Orientation of fluorosilane in 150 kV/cm and 2000 GW/cm²

Treat fluorosilane (SMILES F[SiH3]) as a rigid symmetric top with B = 13.79 GHz. A static field of 150 kV/cm acts on its dipole of 1.5 D, and a nonresonant laser of 2000 GW/cm², polarized along that field, acts on its polarizability anisotropy of −0.3 Å³ (B3LYP/def2-SVPD). The coupling is 0.5034 GHz per D·kV/cm and 0.3163 GHz per Å³·GW/cm². In units of B, rounded, with constants dropped and nuclear spin ignored,

H = J² − 8.21 cos θ + 13.8 cos²θ,

where θ is the angle between axis and field. The angular momentum J has projection M = 0 on the field and K = 3 on the axis. Bound the lowest energy E in this sector, and its ⟨cos θ⟩. All claims are about this model, not about experiment.

Bounds, including derived ones and the tabulated min U and max U, are rounded outwards (lower ones down, upper ones up). Slacks come from the printed numbers.

Put c = cos θ and write the state's θ dependence as (1 − c²)^(3/2)f(c). Then H takes f to −(1 − c²)f″ + 8cf′ + (12 − 8.21c + 13.8c²)f. Dropping the derivatives gives E ≥ 10.77, from c = 0.297. The field-free state f = 1 has ⟨c⟩ = 0 and ⟨c²⟩ = 1/9, so E ≤ 13.5334.

For f = exp(∫W dc) the local energy is

U = 12 − 8.21c + 13.8c² + 8cW − (1 − c²)(W′ + W²),

and Barta's inequalities put E between its least and greatest values on [−1, 1]. The least is concave in W, so finding a good polynomial W is a convex problem.

W = 0.6 gives U = 11.64 − 3.41c + 14.16c², with minimum 11.43 at c = 0.12.

W = 0.773 − 1.342c gives U ≈ 12.74447 + 0.04873c + 0.51857c² − 2.07473c³ + 1.80096c⁴, with minima 12.7435 at c = −0.04 and 12.7456 at c = 0.61.

W = 0.7863 − 1.39c + 0.1c² gives U ≈ 12.77173 + 0.06631c − 0.18109c² − 0.90791c³ + 2.07936c⁴ − 0.278c⁵ + 0.01c⁶, with minima 12.7614 at c = −0.18 and 12.7615 at c = 0.41.

In the table, Ritz's upper bound uses a polynomial f of one degree more than W. Degree 25 gives E ≤ 12.78478076, which is 0.749 below the field-free state's energy. Slack is the distance from min U up to that bound, relative to 0.749. The moments are those of the dual optimum, an uncertified distribution on the lowest points of U.

degree of W | min U | slack | max U | Ritz | ⟨c⟩ | ⟨c²⟩ | time
0 | 11.4 | 185% | 30 | 12.848 | 0.136 | 0.019 | 30 ms
1 | 12.743 | 5.6% | 17.1 | 12.801 | 0.145 | 0.105 | 50 ms
2 | 12.761 | 3.2% | 15.8 | 12.78492 | 0.141 | 0.103 | 60 ms
3 | 12.7825 | 0.30% | 14.0 | 12.784849 | 0.142 | 0.106 | 90 ms
5 | 12.78461 | 0.023% | 13.13 | 12.78478086 | 0.142 | 0.106 | 100 ms
7 | 12.784767 | 0.0018% | 12.870 | 12.78478076 | 0.142 | 0.106 | 200 ms
10 | 12.78478046 | 4.0×10⁻⁵% | 12.7926 | 12.78478076 | 0.142 | 0.106 | 400 ms

The state of degree 25 has ⟨c⟩ = 0.142 and ⟨c²⟩ = 0.106. Altogether 12.78478046 ≤ E ≤ 12.78478076, or about 176.3 GHz for fluorosilane. Ritz's bound is at least as close as Barta's in every row. The constant W = 8.21/8 would make U flat, and the bound exact, if the cos²θ coupling were W² ≈ 1.05 in place of −13.8.

E is concave in the coupling x = 8.21 of cos θ, with slope −⟨cos θ⟩. Lower bounds on either side (each from its own W), with the Ritz bound at x (rounded up), therefore enclose the slope. W of degree 0 gives E ≥ 11.9 at x = −1.79 and E ≥ 9.3 at 18.21, so (11.9 − 12.8)/10 ≤ ⟨cos θ⟩ ≤ (12.8 − 9.3)/10, or −0.09 ≤ ⟨cos θ⟩ ≤ 0.35. W of degree 1 gives E ≥ 13.1 at x = 5.21 and E ≥ 12.23 at 11.21, so (13.1 − 12.79)/3 ≤ ⟨cos θ⟩ ≤ (12.79 − 12.23)/3, or 0.103 ≤ ⟨cos θ⟩ ≤ 0.187. W of degree 10 gives E ≥ 12.7861947 at x = 8.2 and E ≥ 12.7833645 at 8.22, so (12.7861947 − 12.7847808)/0.01 ≤ ⟨cos θ⟩ ≤ (12.7847808 − 12.7833645)/0.01, or 0.14139 ≤ ⟨cos θ⟩ ≤ 0.14163. The mean dipole of fluorosilane along the field is between 0.21208 and 0.21245 D.

Gaps and ratios use the printed bounds unless stated. Intermediate decimals and uncertified values are each rounded from full precision. The final lower bound is the table's at degree 10.